Order of two Bloch levels at Γ in a simple cubic lattice with space group Pm3̄n

A particle in the infinite continuum has H = −∇² + V, with

V = 2 C₁
C₁ = cos 2x cos y − cos 2x cos z + cyclic

Lengths are in units of a/2π and energies of (2πħ/a)²/2m, for a cube of side a. Reciprocal vectors G = (h, j, l) have integer entries, and |G|² = h² + j² + l².

At Bloch vector k = (0, 0, 0), sector A is even under (x, y, z) → (x, −y, z), and odd under (−x, y, z) and (x + π, z + π, y + π). Sector B is even under (−x, y, z), and odd under (y + π, x + π, z + π) and (x + π, −z + π, −y + π). Bound their lowest levels, E_A and E_B, and Δ = E_B − E_A. “+ cyclic” adds the two images, under x → y → z → x, of all the terms before it in its sum.

Bounds are rounded outwards (lower ones down, upper ones up). Percentages and bounds on Δ come from the printed numbers.

Term by term V ≥ −(2×6) = −12, and subdividing the cell proves V ≥ v = −8.01.

Sector A has symmetrized waves of kinetic energy 1, 2, 3, …, of which 15 are needed.

function | kinetic energy t | mean square
f₁ = sin x | 1 | 1/2
f₂ = sin x cos y − sin x cos z | 2 | 1/2
f₃ = sin x cos y cos z | 3 | 1/8
f₄ = sin 2x cos y + sin 2x cos z | 5 | 1/2
f₅ = sin x cos 2y + sin x cos 2z | 5 | 1/2
f₆ = sin x cos 2y cos z − sin x cos y cos 2z | 6 | 1/4
f₇ = sin 2x cos 2y − sin 2x cos 2z | 8 | 1/2
f₈ = sin 3x | 9 | 1/2
f₉ = sin 2x cos 2y cos z + sin 2x cos y cos 2z | 9 | 1/4
f₁₀ = sin x cos 2y cos 2z | 9 | 1/8
f₁₁ = sin 3x cos y − sin 3x cos z | 10 | 1/2
f₁₂ = sin 3x cos y cos z | 11 | 1/8
f₁₃ = sin x cos 3y cos z + sin x cos y cos 3z | 11 | 1/4
f₁₄ = sin 3x cos 2y + sin 3x cos 2z | 13 | 1/2
f₁₅ = sin 2x cos 3y + sin 2x cos 3z | 13 | 1/2

C₁f₁ = −(1/2) f₂ + f₆ − (1/2) f₇ + (1/2) f₁₁
Vf₁ = −f₂ + 2 f₆ − f₇ + f₁₁
C₁f₂ = −(1/2) f₁ + 2 f₃ − (1/4) f₄ − (3/4) f₅ + (1/2) f₈ + (1/2) f₉ − f₁₀ − f₁₂ + (1/2) f₁₃ + (1/4) f₁₄ − (1/4) f₁₅
Vf₂ = −f₁ + 4 f₃ − 0.5 f₄ − 1.5 f₅ + f₈ + f₉ − 2 f₁₀ − 2 f₁₂ + f₁₃ + 0.5 f₁₄ − 0.5 f₁₅

So f₁ has energy θ = 1, and squared couplings (after normalization) w₂ = 1² = 1, w₆ = 2²/2 = 2, w₇ = 1² = 1 and w₁₁ = 1² = 1. Orthogonal to f₁ and f₂, H ≥ t + v ≥ 3 − 8.01 = −5.01. So E = −5.68 is a lower bound if the Schur complement of H − E on f₁ and f₂ is nonnegative. Each other function lowers that by at most the product of its couplings over t + v − E, which leaves 1/2 × [[a, b], [b, c]], with
a = 6.68 − 2/3.67 − 1/5.67 − 1/7.67 ≥ 5.828
c = 7.68 − 4/0.67 − 2.5/2.67 − 2.5/6.67 − 1.5/8.67 − 0.5/10.67 ≥ 0.178
b = −1
As a > 0 and ac ≥ b², E_A ≥ −5.68. From above, f₁ + u f₂ has energy (1 − 2 u + 2 u²)/(1 + u²), and u = 0.62 gives E_A ≤ 0.39.

Sector B starts at t = 1, 3, 5, …, of which 14 are needed.

function | t | mean square
g₁ = cos x + cos y + cos z | 1 | 3/2
g₂ = cos x cos y cos z | 3 | 1/8
g₃ = cos 2x cos 2y cos z + cyclic | 9 | 3/8
g₄ = cos 3x cos y − cos 3x cos z + cyclic | 10 | 3/2
g₅ = cos 3x cos y cos z + cyclic | 11 | 3/8
g₆ = cos 3x cos 2y + cos 3x cos 2z + cyclic | 13 | 3/2
g₇ = cos 4x cos y + cos 4x cos z + cyclic | 17 | 3/2
g₈ = cos 3x cos 2y cos 2z + cyclic | 17 | 3/8
g₉ = cos 3x cos 3y cos z + cyclic | 19 | 3/8
g₁₀ = cos 4x cos 2y cos z + cos 4x cos y cos 2z + cyclic | 21 | 3/4
g₁₁ = cos 5x + cos 5y + cos 5z | 25 | 3/2
g₁₂ = cos 4x cos 3y + cos 4x cos 3z + cyclic | 25 | 3/2
g₁₃ = cos 5x cos y cos z + cyclic | 27 | 3/8
g₁₄ = cos 5x cos 2y + cos 5x cos 2z + cyclic | 29 | 3/2

C₁g₁ = (1/2) g₄
Vg₁ = g₄
C₁g₄ = (1/2) g₁ − 3 g₂ + g₃ + g₅ − (3/4) g₆ − (1/4) g₇ − g₈ + g₉ + (1/2) g₁₀ + (1/2) g₁₁ − (1/4) g₁₂ − g₁₃ + (1/4) g₁₄
Vg₄ = g₁ − 6 g₂ + 2 g₃ + 2 g₅ − 1.5 g₆ − 0.5 g₇ − 2 g₈ + 2 g₉ + g₁₀ + g₁₁ − 0.5 g₁₂ − 2 g₁₃ + 0.5 g₁₄

Here θ = 1, and w₄ = 1² = 1. Keeping g₁ and g₄, with E = −5.23 below 3 − 8.01:
a = 6.23
c = 15.23 − 3/0.22 − 1/6.22 − 1/8.22 − 2.25/10.22 − 1.25/14.22 − 1/16.22 − 0.5/18.22 − 1.25/22.22 − 1/24.22 − 0.25/26.22 ≥ 0.806
b = 1
As a > 0 and ac ≥ b², E_B ≥ −5.23. From above, g₁ + u g₄ has energy (1 + 2 u + 10 u²)/(1 + u²), and u = −0.11 gives E_B ≤ 0.90.

So far −5.62 ≤ Δ ≤ 6.58, which leaves the order open. Now let P project on a sector's n functions of least kinetic energy, listed above or not. Ritz's upper bound ignores the rest. Schur's lower bound keeps the couplings to them, but lowers V to −8.01 among them. Aronszajn's lowers W = V + 8.01 ≥ 0 to WP(PWP)⁻¹PW, and also bounds the second level, which Temple's inequality needs.

sector | n | Ritz (upper) | Schur | Aronszajn | Temple | (upper − best lower)/splitting | time
A | 1 | 1.00 | −6.17 | −6.03 | no bound | 324% | 5 ms
A | 3 | −0.14 | −3.76 | −3.31 | no bound | 146% | 5 ms
A | 7 | −0.81 | −2.00 | −1.74 | −5.33 | 43% | 4 ms
A | 16 | −1.21 | −1.41 | −1.38 | −1.94 | 7.8% | 5 ms
A | 37 | −1.3091 | −1.3166 | −1.3161 | −1.3758 | 0.32% | 9 ms
A | 83 | −1.314800 | −1.314839 | −1.314838 | −1.315482 | 0.0018% | 19 ms
B | 1 | 1.00 | −5.02 | −5.02 | no bound | 277% | 6 ms
B | 3 | 1.00 | −0.05 | 0.17 | no bound | 38% | 5 ms
B | 7 | 0.867 | 0.841 | 0.845 | 0.754 | 1.0% | 5 ms
B | 16 | 0.8572 | 0.8552 | 0.8553 | 0.8353 | 0.088% | 6 ms
B | 37 | 0.8557496 | 0.8557404 | 0.8557406 | 0.8555158 | 0.00041% | 8 ms

Hence 2.1705406 ≤ Δ ≤ 2.1705876, and A is lower. Among all the levels at this k (uncertified), E_A is shared by bands 4 to 6 and E_B is band 7.

First-order perturbation theory gives Δ = 0, missing the splitting. Second order gives 1 − 1/1 − 2/5 − 1/7 − 1/9 ≈ −0.654 for A, which is provably too high, by about 30% of |Δ|. For B it gives 1 − 1/9 ≈ 0.889, which is provably too high, by about 1.5% of |Δ|.

Against E_B ≈ 0.8557, at n = 7 the Ritz value, 0.8668, is 0.0111 too high and the Schur bound, 0.8414, is 0.0143 too low. The omitted part of the state has mean kinetic energy 16 and mean potential −2.0 (uncertified), where the bound assumes −8.01. Giving every omitted function the least of their kinetic energies, 13, makes the Schur bound 0.8162, which multiplies its error by 2.8. Using the floor −12 instead makes the Schur bound 0.4103, which multiplies its error by 31.